Weighted clusters for the transverse-field Ising ferromagnet on the simplex-decorated hyperhoneycomb lattice, J = (−1, −0.5, −0.3, −0.3), h = 1.5

Spins 1/2 with Pauli matrices X, Y, Z sit on the infinite hyperhoneycomb lattice with every site replaced by a fully connected group of sites, one for each of its bonds. Its 3D cell has twelve sites (A1 to A8, B1 to B4), and B4(0,0,−1) is B4 shifted by (0,0,−1) cells. Each cell's 18 bonds form four symmetry classes:
class 1, J₁ = −1: A1–B1, A2–B2, A3–B1, A4–B3, A5–B3, A6–B4, A7–B2, A8–B4 (making three-site paths)
class 2, J₂ = −0.5: A1–A3, A2–A7, A4–A5, A6–A8 (making dimers)
class 3, J₃ = −0.3: B1–B3, B2–B4(0,0,−1) (making dimers)
class 4, J₄ = −0.3: A1–A2, A3–A7(0,1,0), A4–A6, A5–A8(−1,0,0) (making dimers)
H = Σ J ZᵢZⱼ − h Σ Xᵢ counts each bond once, with h = 1.5. Bound the ground-state energy per site, e.

Bounds are rounded outwards (lower ones down, upper ones up). Gaps and percentages come from the printed numbers.

Let z₁, z₂, z₃, z₄ be the means of ⟨ZZ⟩ over each class and x(A), x(B) those of ⟨X⟩ over each letter's sites. Then e = −(2/3)z₁ − (1/6)z₂ − 0.05 z₃ − 0.1 z₄ − x(A) − 0.5 x(B). A site's X term anticommutes with its half of its bonds, of norm 0.9 at an A site and 1.15 at a B site. Their squares add, so e ≥ −(2/3)√(1.5² + 0.9²) − (1/3)√(1.5² + 1.15²) ≥ −1.7963.

Any state bounds e from above. These repeat a unit along the given cell vectors, perhaps with commuting or disjoint gates on top, so that interval arithmetic can evaluate them on the infinite lattice.
optimized unit | repeated by | e ≤
twelve unentangled spins | (1,0,0) (0,1,0) (0,0,1) | −1.5580
twelve spins with 18 commuting gates exp(−iθSᶻSᶻ), one a bond, in local axes | (1,0,0) (0,1,0) (0,0,1) | −1.6526
two 12-site clusters | (1,0,0) (0,2,0) (0,1,−1) | −1.6550
one 12-site cluster joined by three 4-site gates | (1,0,0) (0,1,0) (0,0,1) | −1.6592

For Anderson's cluster bound, spread one cell's total couplings, −8 for z₁, −2 for z₂, −0.6 for z₃, −1.2 for z₄, −12 for x(A) and −6 for x(B), over the matching terms in a cluster, to make an operator W. Averaged over its symmetry copies, ⟨W⟩ = 12e in the ground state, so e ≥ λ/12 for its lowest eigenvalue λ. The weights can be tuned, and other terms added with weights that cancel over equivalent places, since neither changes that average. These are four of 34 clusters tried with tuned weights, each the best trade-off of bound and simplicity in its size range, except IV, picked as a weaker contrast:
I, B1 with its three neighbours and two further sites: B1, B3, A1, A3, A2, A7(0,1,0)
II, a class-4 bond with its four neighbours and two further sites: A1, A2, B1, B2, A3, A7, B3, B4(0,0,−1)
III, a class-3 bond with its four neighbours and four further sites: B1, B3, A1, A3, A4, A5, A2, A6, A7(0,1,0), A8(−1,0,0)
IV, a class-2 bond with two of its three neighbours and six further sites: A1, A3, A2, A7(0,1,0), B2, B2(0,1,0), A7, A2(0,1,0), B4(0,0,−1), B4(0,1,−1)

The table has certified lower bounds on e, with the number of free weights in brackets. The gap is from a row's best bound to the best trial state's energy, relative to that energy's magnitude, 1.6592.
cluster | sites | bonds by class | equal weights | tuned weights | added pair terms | added three-site terms | gap | seconds
I | 6 | 2+1+1+2 | −1.8216 | −1.6664 (2) | none free | none free | 0.43% | 0.2
II | 8 | 4+2+2+1 | −1.7117 | −1.6637 (3) | −1.6627 (8) | −1.6627 (19) | 0.21% | 0.3
III | 10 | 4+2+1+4 | −1.7421 | −1.6630 (1) | none free | none free | 0.23% | 0.4
IV | 10 | 4+3+2+2 | −1.7482 | −1.6684 (5) | −1.6653 (15) | −1.6652 (40) | 0.36% | 4
On II, tuned weights close 91% of the gap from −1.7117, added pair terms 1.9% and added three-site terms none.

Number the sites of I from 1 to 6. Each row's terms share its weight evenly.
for | terms | equal weight | mean in a ground state of that W | tuned weight
z₁ | 1–3, 1–4 | −8 | 0.733 | −8
z₂ | 3–4 | −2 | 0.679 | −2
z₃ | 1–2 | −0.6 | 0.145 | −0.6
z₄ | 3–5, 4–6 | −1.2 | 0.140 | −1.2
x(A) | 3, 4 | −6 | 0.630 | −11.8
x(A) | 5, 6 | −6 | 0.989 | −0.2
x(B) | 1 | −3 | 0.567 | −5.9
x(B) | 2 | −3 | 0.989 | −0.1
Equal weights let x(A) be 0.630 on site 3 but 0.989 on the equivalent site 5. Tuning gives these two terms the weights −5.9 and −0.10, and both means become 0.875 in a mixture of the tuned W's lowest states. With these rounded weights, interval Cholesky factorization proves W ≥ −19.9972, so e ≥ −1.6665. The table's −1.6664 comes from a separate certificate, with the weights tuned to seven decimals.

The best lower bound is the table's entry for II with added pair terms, whose certificate isn't printed. So −1.6627 ≤ e ≤ −1.6592, which is 0.1012 to 0.1047 below the unentangled state's −1.5580. Quantum Monte Carlo on 1728 sites at temperature 1/10 gives an uncertified −1.6605 ± 0.0005.
uncertified mean | optimum of cluster II | best trial state | difference × coefficient in e
z₁ | 0.4143 | 0.4025 | 0.0079
z₂ | 0.3383 | 0.3229 | 0.0026
z₃ | 0.1775 | 0.1130 | 0.0032
z₄ | 0.1687 | 0.1220 | 0.0047
x(A) | 0.8801 | 0.8903 | −0.0102
x(B) | 0.8484 | 0.8579 | −0.0048
The last column adds up to 0.0034, which differs from cluster II's gap of 0.0035 owing to rounding.

Retuning cluster III, without added terms, at other values of h gives these bounds, beside some of its uncertified means:
h | e ≥ | x(A) | x(B)
0 | −0.9834 | 0.00 | 0.00
0.5 | −1.0488 | 0.28 | 0.23
1 | −1.2713 | 0.67 | 0.61
2 | −2.1162 | 0.94 | 0.92
2.5 | −2.5902 | 0.96 | 0.95
3.5 | −3.5622 | 0.98 | 0.98
Used as a trial state at another h, the original ground state has energy e + (−(2/3)x(A) − (1/3)x(B))(h − 1.5), which can't be below that row's bound. Since e ≤ −1.6592, h = 2 gives (2/3)x(A) + (1/3)x(B) ≤ (−2.1162 + 1.6592)/(−0.5) ≤ 0.914 and h = 1 gives (2/3)x(A) + (1/3)x(B) ≥ (−1.2713 + 1.6592)/0.5 ≥ 0.775.